Is HOBO linear or bent?

Let ρ be the departure of the H–O–B angle of HOBO from 180°, in radians, and model the bend as motion in a whole plane with radius ρ. In cm⁻¹,

H = −21.1∇² + V, V = −6199ρ² + 2454ρ⁴.

V was fitted to CCSD(T)/def2-TZVPP energies along a relaxed scan, cut at ρ = 1.3 to suit the fit (rms error 30 cm⁻¹), and K = 21.1 comes from the mass-weighted length of that path's inner part; the rounded numbers define H. Its levels E(n, ℓ) have n radial nodes and angular momentum ℓ. Bound γ = 1 − 4[E(0,1) − E(0,0)]/[E(1,0) − E(0,0)], which is −1 for a harmonic linear molecule and +1 for a rigidly bent one. All claims are about this model, not about experiment.

Bounds, including derived ones, are rounded outwards (lower ones down, upper ones up). Slacks come from the printed numbers.

V is lowest, −3914.8, at an angle of 115.6°. Put t = ρ². The uncertainty relation in sector ℓ is ⟨−∇²⟩⟨t⟩ ≥ (ℓ + 1)², so a line under V(t) gives a bound. V exceeds its tangent at t = b by 2454(t − b)². For ℓ = 0, b = 1.2657 gives −3931.30 + 2√(21.1·13.0556), so E(0,0) ≥ −3899. For ℓ = 1, b = 1.274 gives −3983.03 + 4√(21.1·53.792), so E(0,1) ≥ −3849. For ℓ = 2, b = 1.286 gives −4058.42 + 6√(21.1·112.688), so E(0,2) ≥ −3766.

From above, the radial function ρ^p exp(−kt) has ⟨tʲ⟩ = (p + 1)…(p + j)/(2k)ʲ and kinetic energy 2Kk(1 + ℓ²/p), or 2Kk at ℓ = 0. For ℓ = 0, p = 14 and k = 6.13 give kinetic energy 258.69 and ⟨V⟩ = −7584.42 + 3918.36, so E(0,0) ≤ −3407.3. For ℓ = 1, p = 14 and k = 6.11 give kinetic energy 276.26 and ⟨V⟩ = −7609.25 + 3944.06, so E(0,1) ≤ −3388.9. For ℓ = 2, p = 14 and k = 6.07 give kinetic energy 329.34 and ⟨V⟩ = −7659.39 + 3996.21, so E(0,2) ≤ −3333.8.

Barta's bound, the least local energy Hψ/ψ of a nodeless radial function, can follow the shape of V. The function exp(−12.17t)(1 + 0.729t)^31 has local energy

(−880.208 − 13881.1t + 9580.01t² − 6359.69t³ + 1304.16t⁴)/(1 + 0.729t)²,

which dips to −3425.17 at t = 0.92 and −3424.47 at t = 1.5. The table gives its minimum, checked by Sturm's theorem, and each bound's slack, which is its distance to the opposite bound in the last row of the final table, relative to the zero-point energy 498.1.

ℓ | Barta's function | bound | slack | slack of the tangent | slack from above
0 | exp(−12.17t)(1 + 0.729t)^31 | −3425.2 | 1.7% | 97% | 1.9%
1 | ρ exp(−12.66t)(1 + 0.625t)^34 | −3406.5 | 1.7% | 91% | 1.8%
2 | ρ² exp(−13.307t)(1 + 0.538t)^38 | −3349.4 | 1.4% | 85% | 1.7%

E(1,0) has a node, so Barta's bound does not reach it. Write V = −11877.36 + 4598.6ρ² + 2454(ρ² − 2.2)², and replace the square of R = ρ² − 2.2 by RPR ≤ R², where P projects on N states of the oscillator in front, as Bazley and Fox do. That lowers every level and leaves a finite matrix. With Ritz values from above, in N + 1 states:

N | E(0,0) | E(0,1) | E(0,2) | E(1,0) | γ | time
3 | [−7535, −2272] | [−6920, −2520] | [−6307, −2669] | [−6271, −667] | no bound | 10 ms
6 | [−3973, −3349] | [−3539, −3371] | [−3359, −3334] | [−3078, −2146] | [−7.9, 1.0] | 10 ms
9 | [−3418.8, −3416.4] | [−3398.51, −3397.92] | [−3342.480, −3342.389] | [−2470, −2448] | [0.911, 0.927] | 20 ms
12 | [−3416.6919, −3416.6872] | [−3398.0182, −3398.0175] | [−3342.4089, −3342.4078] | [−2450.35, −2450.20] | [0.922700, 0.922735] | 20 ms
15 | [−3416.6880, −3416.6879] | [−3398.0177, −3398.0176] | [−3342.4080, −3342.4079] | [−2450.2272, −2450.2269] | [0.922726, 0.922728] | 30 ms

So in this model HOBO is close to the bent limit. Its ground level lies below the barrier to linearity, by about 3420 cm⁻¹. E(1,0) − E(0,2), which is zero for an oscillator, lies in [892.18, 892.19].

Gaps and ratios use the printed bounds unless stated. Intermediate decimals and uncertified values are each rounded from full precision. The verdict uses the row N = 15.